Lowest level of a decomino with free and attractive walls

· A B ·
C D · ·
E F G H
I J · ·

In the union of these 10 unit squares, a particle has the energy ∫|∇ψ|² + ∮αψ², so that ∂ψ/∂n + αψ = 0 on the boundary. Here α = −1 along the bottom of IJ; and α = 0 (free, or Neumann) on every other wall. Bound the lowest eigenvalue λ, in the continuum. Also bound s = ∫ψ² over the wall with α = −1, for the normalized ground state.

Bounds are rounded outwards (lower ones down, upper ones up). Gaps and the bounds on s come from the printed numbers.

A constant ψ gives λ ≤ (−1×2)/10 = −1/5. Along a straight run of squares, the energy per unit probability is at least the lowest level of an interval with the same length and end coefficients.

direction | runs | length | α at the ends | level ≥
along x | AB, CD, IJ | 2 | 0, 0 | 0
along x | EFGH | 4 | 0, 0 | 0
along y | ADFJ | 4 | −1, 0 | −1.0014
along y | B, G, H | 1 | 0, 0 | 0
along y | CEI | 3 | −1, 0 | −1.0097

No square's two runs are cheaper than C's, so slicing gives λ ≥ −1.0097.

From above, try a piecewise bilinear ψ with these corner values:

 ·  1  1  0  ·
 2  1  1  0  ·
 3  3  2  2  1
 7  7  5  1  1
20 19 19  ·  ·

Summed over A to J, ∫|∇ψ|² = (0 + 6 + 16 + 16 + 96 + 88 + 46 + 4 + 940 + 1024)/6 = 1118/3 and ∫ψ² = (36 + 12 + 190 + 118 + 948 + 694 + 244 + 58 + 6790 + 6136)/36 = 7613/18. The integral of ψ² is 2224/3 where α = −1. So λ ≤ −6636/7613 ≤ −0.8716.

Hersch's method gives each shared edge its own number p, and adds p∫ψ² over that edge to the energy on one side and −p∫ψ² on the other, which changes nothing in total. Each square then separates into intervals with these Robin coefficients at their ends (α at walls), and λ is at least the lowest square's level. The table gives each interval's two coefficients and its ground state, with rounded constants and coordinates measured within the square, and adds up the exact levels, each rounded down.

square | x ends: ground state | y ends: ground state | level ≥
A | (0, 0.74): cos(0.767x) | (−1.05, 0): cosh(1.24(1−y)) | 0.5887 − 1.5410 = −0.9523
B | (−0.74, 0): cosh(0.982(1−x)) | (0, 0): 1 | −0.9638
C | (0, 0.37): cos(0.573x) | (−0.92, 0): cosh(1.13(1−y)) | 0.3285 − 1.2837 = −0.9552
D | (−0.37, 0): cosh(0.648(1−x)) | (−0.8, 1.05): sinh(0.739(1−y) + 0.87) | −0.4205 − 0.5461 = −0.9666
E | (0, 0.06): cos(0.243x) | (−1, 0.92): cosh(1.01(1−y) + 1.5) | 0.0588 − 1.0257 = −0.9669
F | (−0.06, 0.94): cos(0.794x + 0.075) | (−1.22, 0.8): cosh(1.26(1−y) + 0.75) | 0.6304 − 1.5992 = −0.9688
G | (−0.94, 0.74): cosh(0.978(1−x) + 0.99) | (0, 0): 1 | −0.9556
H | (−0.74, 0): cosh(0.982(1−x)) | (0, 0): 1 | −0.9638
I | (0, 0.03): cos(0.172x) | (−1, 1): exp(−y) | 0.0297 − 1.0000 = −0.9703
J | (−0.03, 0): cosh(0.174(1−x)) | (−1, 1.22): sinh(0.967(1−y) + 1.1) | −0.0304 − 0.9354 = −0.9658

Hence λ ≥ −0.9703, set by I. Subdividing tightens this. Each row below uses the optimal p on its grid for the lower bound, and Rayleigh–Ritz with piecewise biquadratic functions for the upper one. Graded parts grow as 1:3:5:… from both ends.

parts per side | numbers p | functions | lower | upper | gap/(−upper) | time
1 | 11 | 59 | −0.9677 | −0.9536 | 1.5% | 7 ms
2 equal | 62 | 197 | −0.9623 | −0.9566 | 0.60% | 20 ms
4 graded | 284 | 713 | −0.9593 | −0.9576 | 0.18% | 30 ms
8 graded | 1208 | 2705 | −0.95828 | −0.95786 | 0.044% | 0.1 s
16 graded | 4976 | 10529 | −0.95800 | −0.95789 | 0.011% | 0.4 s

If α = −1 is changed to β, the old ground state shows that the new level is at most −0.95789 + (β + 1)s.

β | lower | upper | hence
−1.5 | −2.2231 | −2.2228 | s ≤ 2.54
−1.1 | −1.1702 | −1.1700 | s ≤ 2.13
−0.9 | −0.76728 | −0.76709 | s ≥ 1.90
−0.5 | −0.23132 | −0.23123 | s ≥ 1.45

The best biquadratic trial state has s = 2.02.